Is there a gap in a chain of 3 species with biased exchange?

Each site of an infinite chain has the states |0⟩, |1⟩, |2⟩, and H = Σhᵢ, where hᵢ acts on 2 consecutive sites as P₁ + 3P₂ + P₃, with orthogonal projectors on
P₁: 3|01⟩ − |10⟩
P₂: 2|02⟩ − 3|20⟩
P₃: |12⟩ − 2|21⟩
Bound Δ, the infimum of the positive spectrum over all finite defects and domain walls between zero-energy states.

All bounds are rounded outwards (lower ones down, upper ones up). The percentage after “at least” comes from the printed bounds, and is rounded down.

The moves conserve the counts N(1) and N(2). Up to period 3, the repeating patterns on which no term acts are 0, 1 and 2.

Upper bounds. H maps a finite defect in such patterns only to other shapes and positions of it, and any positive level among these is at least Δ (z is the Bloch phase per step, tried at ±1). A search of hundreds of defects for low levels gave these examples:
- …000 1 000… only hops, in steps of 1. On it 10H = 10 − 3z − 3z⁻¹. At z = 1 this is 2/5.
- …000 2 000… only hops, in steps of 1. On it 13H = 39 − 18z − 18z⁻¹. At z = 1 this is 3/13.
- …111 2 111… only hops, in steps of 1. On it 5H = 5 − 2z − 2z⁻¹. At z = 1 this is 1/5.

On 3 sites, h₁+h₂ splits the strings on which it acts into connected classes:
001 010 100 (and 1 more with this spectrum): [[9,−3,0], [−3,10,−3], [0,−3,1]]/10, eigenvalues 0, 7/10, 13/10
002 020 200 (and 1 more with this spectrum): [[12,−18,0], [−18,39,−18], [0,−18,27]]/13, eigenvalues 0, 21/13, 57/13
012 021 102 120 201 210: [[143,−52,−39,0,0,0], [−52,224,0,0,−180,0], [−39,0,133,−180,0,0], [0,0,−180,296,0,−52], [0,−180,0,0,387,−39], [0,0,0,−52,−39,117]]/130, eigenvalues 0, 0.617, 0.853, 1.39, 3.23, …
112 121 211 (and 1 more with this spectrum): [[1,−2,0], [−2,5,−2], [0,−2,4]]/5, eigenvalues 0, 3/5, 7/5

Lower bounds. Let εₘ be the least nonzero level of m consecutive terms with open ends. Terms more than 1 apart commute, so their products are ≥ 0, and ‖h‖ ≤ 3. Squaring the block and adding its translates, as Knabe did, then gives Δ ≥ (mεₘ − 3)/(m − 1), which no length below makes positive. A semidefinite program also finds a γ for which H² − γH splits into positive m-term pieces and positive distant products, so Δ ≥ γ.
m | largest matrix | εₘ ≥ | in the class of | unknowns in the program | γ | seconds
2 | 6 | 3/5 | 112 | 3 | 0.199999 | 0.02
3 | 12 | 0.4343 | 1112 | – | not run | 0.01
4 | 30 | 0.3527 | 11112 | – | not run | 0.02
5 | 90 | 0.3071 | 111112 | – | not run | 0.04
6 | 210 | 0.2792 | 1111112 | – | not run | 0.2

A short certificate, checked exactly, is M = {h₁,h₂} + ΣᵢΣ_P aᵢ(P) g(P) Pᵢ ≥ 0, where h = Σg(P) P:
projector | g | a₁, a₂ | g − Σa
P₁ | 1 | 1/2, 3/10 | 1/5
P₂ | 3 | 3/2, 13/10 | 1/5
P₃ | 1 | 2/5, 2/5 | 1/5
The anticommutators have total weight 1 at distance 1, as in H², and farther terms commute and have products ≥ 0. So the translates of M add up to at most H² − (1/5)H, and Δ ≥ 1/5. On each class of connected states on which a term acts, M is
001 010 100 (and 1 more with this spectrum): [[27,−36,9], [−36,66,−18], [9,−18,5]]/100, characteristic polynomial x(5000x² − 4900x + 273), eigenvalues 0, 0.0593, 0.921
002 020 200 (and 1 more with this spectrum): eigenvalues 0, 0.0190, 12.2
012 021 102 120 201 210: [[1157,−1156,−633,540,720,0], [−1156,4136,156,0,−5760,540], [−633,156,1865,−2880,0,720], [540,0,−2880,4694,156,−1340], [720,−5760,0,156,9261,−1239], [0,540,720,−1340,−1239,663]]/1300, eigenvalues 0, 0.0162, 0.0540, 1.15, 5.31, …
112 121 211 (and 1 more with this spectrum): [[2,−6,4], [−6,18,−12], [4,−12,8]]/25, eigenvalues 0 (×2), 28/25

The certificate meets the last defect's level, so Δ = 1/5 exactly. The level ε₆ exceeds Δ by at least 39%.